Electrons at fillings 1/7, 1/3 and 1/2 of a Landau level that is 75% n = 1 and 25% n = 0, with softened Coulomb repulsion

Spin-polarized electrons on the infinite plane are confined to a Landau level that is 75% n = 1 and 25% n = 0, with ν particles per flux quantum. Lengths are in magnetic lengths ℓ, and energies in e²/ℓ. The Coulomb law is softened over a length 0.5. The pair potential is v(r) = 1/√(r² + 0.25), with transform v̂(k) = 2π exp(−0.5k)/k. The level's form factor is F = 1 − (3/8)x, with x = k². We bound ε, the least interaction energy per particle less the uniform mean field, in this projected model.

Bounds are rounded outwards: lower ones and their terms down, and upper ones (the trial states' energies) up. Gaps and percentages come from the printed numbers.

The guiding centres Rⱼ have a structure factor s = ⟨|Σⱼ exp(ik·Rⱼ)|²⟩/N ≥ 0, averaged over angles and without the mean density's peak. Write x = k² and [f] = ∫s f exp(−x/2) dx. A particle has on average aₘ = 2ν − 2(−1)ᵐ + [Lₘ] ≥ 0 partners of relative angular momentum m, with Laguerre's Lₘ(x). The statistics make aₘ = 0 for even m. With U = (1 − (3/8)x)² v̂/(4π), ε = ε₀ + [U]/2, where ε₀ = −½∫U exp(−x/2) dx = −0.31146, rounded down. Since s ≥ 0, any W ≤ U has [W] ≤ [U]. A certificate is a W whose moment the constraints bound from below. Interval arithmetic proves each inequality for all x > 0.

Those are the pair constraints. For three-fermion operators O, ⟨O†O + OO†⟩ ≥ 0 gives matrix conditions on the same unknowns. T2 is for a pair with odd m and a hole with angular momentum j about it, up to some m + j. Its diagonal is aₘ/4 + [ψ] ≥ 1, where ψ = 2(i!/(i + l)!) xˡ Lᵢ⁽ˡ⁾(x)² exp(−x/2), i = min(m, j) and l = |m − j|. T1 is for three particles, up to some total angular momentum, and starts with 3a₁ + a₃ ≥ 16 − 16/(3ν).

ν = 1/7.
W = 0.1817L₀ + 0.1076L₁ + 0.0705L₂ + 0.0333L₃ + 0.0131L₄ + 0.0045L₅ = 0.4107 − 0.4234x + 0.294x²/2 − 0.1307x³/6 + 0.0356x⁴/24 − 0.0045x⁵/120 ≤ U

x | 0.5 | 1.3 | 2 | 5.1 | 7 | 13.1
U | 0.3278 | 0.0651 | 0.0109 | 0.0596 | 0.1329 | 0.3462
W | 0.2331 | 0.0649 | 0.0002 | 0.0594 | 0.1094 | 0.3368

So [W] = 0.2398 − 0.8214ν + 0.1076a₁ + 0.0333a₃ + 0.0045a₅, and ε ≥ −0.31146 + 0.06122 = −0.25024.

ν = 1/3. Use T2 for m = 1 and j = 2, with ψ = x(2 − x)² exp(−x/2). The optimum with pair constraints alone violates it, with a₁/4 + [ψ] = 0.851.
W = 0.05665L₀ + 0.030615L₁ + 0.01575L₂ + 0.00214L₃ + 0.01626ψ = 0.105155 − 0.068535x + 0.02217x²/2 − 0.00214x³/6 + 0.01626ψ ≤ U

x | 0.5 | 1 | 2.4 | 4 | 6.1 | 13.2
U | 0.3278 | 0.1185 | 0.0015 | 0.0230 | 0.0976 | 0.3491
W | 0.0879 | 0.0572 | 0.0015 | 0.0208 | 0.0976 | 0.3482

So [W] = 0.09555 − 0.21031ν + 0.02655a₁ + 0.00214a₃ + 0.01626(a₁/4 + [ψ] − 1), and ε ≥ −0.31146 + 0.01272 = −0.29874.

ν = 1/2.
W = 0.061L₀ + 0.0285L₁ + 0.0236L₂ + 0.0095L₃ = 0.1226 − 0.1042x + 0.0521x²/2 − 0.0095x³/6 ≤ U

x | 0.5 | 1 | 2 | 2.8 | 4 | 5.8 | 10 | 15
U | 0.3278 | 0.1185 | 0.0109 | 0.0003 | 0.0230 | 0.0860 | 0.2460 | 0.3982
W | 0.0768 | 0.0429 | 0.0057 | 0.0003 | 0.0213 | 0.0856 | 0.1023 | −0.9229

So [W] ≥ 0.02126 + 0.0095(3a₁ + a₃ − 16/3), and ε ≥ −0.31146 + 0.01063 = −0.30083.

Upper bounds come from Hartree–Fock states. Uniform occupation gives νε₀, and each density wave adds its direct energy less its exchange.

State | ν = 1/7 | ν = 1/3 | ν = 1/2
uniform occupation | −0.0444 | −0.1038 | −0.1557
stripes | −0.1961 (period 6) | −0.2479 (period 4.7) | −0.2672 (period 4.6)
triangular Wigner crystal | −0.2326 | −0.2680 | −0.2721
triangular crystal of 2-particle bubbles | −0.1486 | −0.2504 | −0.2726
triangular crystal of 3-particle bubbles | – | −0.2174 | −0.2640

Optimized lower bounds follow, first from the pair constraints up to a given m, and last with one group of them left out.

Constraints | ν = 1/7 | ν = 1/3 | ν = 1/2 | Time
s ≥ 0 alone | −0.3115 | −0.3115 | −0.3115 | –
m ≤ 1 | −0.3095 | −0.3115 | −0.3115 | 0.07 s
m ≤ 3 | −0.2662 | −0.3012 | −0.3065 | 0.05 s
m ≤ 5 | −0.2501 | −0.3012 | −0.3042 | 0.05 s
m ≤ 7 | −0.2445 | −0.3012 | −0.3042 | 0.06 s
m ≤ 11 | −0.2423 | −0.3000 | −0.3036 | 0.1 s
m ≤ 15 | −0.2423 | −0.2995 | −0.3035 | 0.1 s
m ≤ 19 | −0.2422 | −0.2994 | −0.3035 | 0.1 s
pairs and T1 to 15 | −0.2422 | −0.2994 | −0.2968 | 0.2 s
pairs and T2 to 4 | −0.2422 | −0.2979 | −0.3035 | 0.1 s
pairs and T2 to 10 | −0.2422 | −0.2916 | −0.2971 | 0.4 s
pairs and T1 to 15 and T2 to 16 | −0.2420 | −0.2896 | −0.2949 | 1.4 s
m ≤ 19 without the statistics' zeros | −0.2423 | −0.3007 | −0.3064 | –
m ≤ 19 without aₘ ≥ 0 | −0.2979 | −0.3009 | −0.3036 | –

With gaps relative to the best trial state's gain over uniform occupation:
At ν = 1/7, −0.2420 ≤ ε ≤ −0.2326 (5.0%); T1 and T2 close 2.1% of the gap that pairs leave.
At ν = 1/3, −0.2896 ≤ ε ≤ −0.2680 (13%); T1 and T2 close 31% of the gap that pairs leave.
At ν = 1/2, −0.2949 ≤ ε ≤ −0.2726 (19%); T1 and T2 close 28% of the gap that pairs leave.

The first amplitudes at the relaxations' optima are uncertified, and 0 means under 0.0005.

m | 1 | 3 | 5 | 7
pseudopotential Vₘ | 0.419 | 0.293 | 0.226 | 0.190
ν = 1/7: aₘ with pair constraints | 0 | 0 | 0 | 0
with T1 and T2 | 0 | 0 | 0 | 0
in the best trial state | 0 | 0.01 | 0.10 | 0.39
ν = 1/3: aₘ with pair constraints | 0 | 0.38 | 4.95 | 0.90
with T1 and T2 | 0 | 1.49 | 2.32 | 1.25
in the best trial state | 0.28 | 1.40 | 2.08 | 1.52
ν = 1/2: aₘ with pair constraints | 0.71 | 2.18 | 4.47 | 1.11
with T1 and T2 | 0.76 | 3.04 | 2.00 | 1.38
in the best trial state | 1.45 | 1.64 | 2.27 | 2.47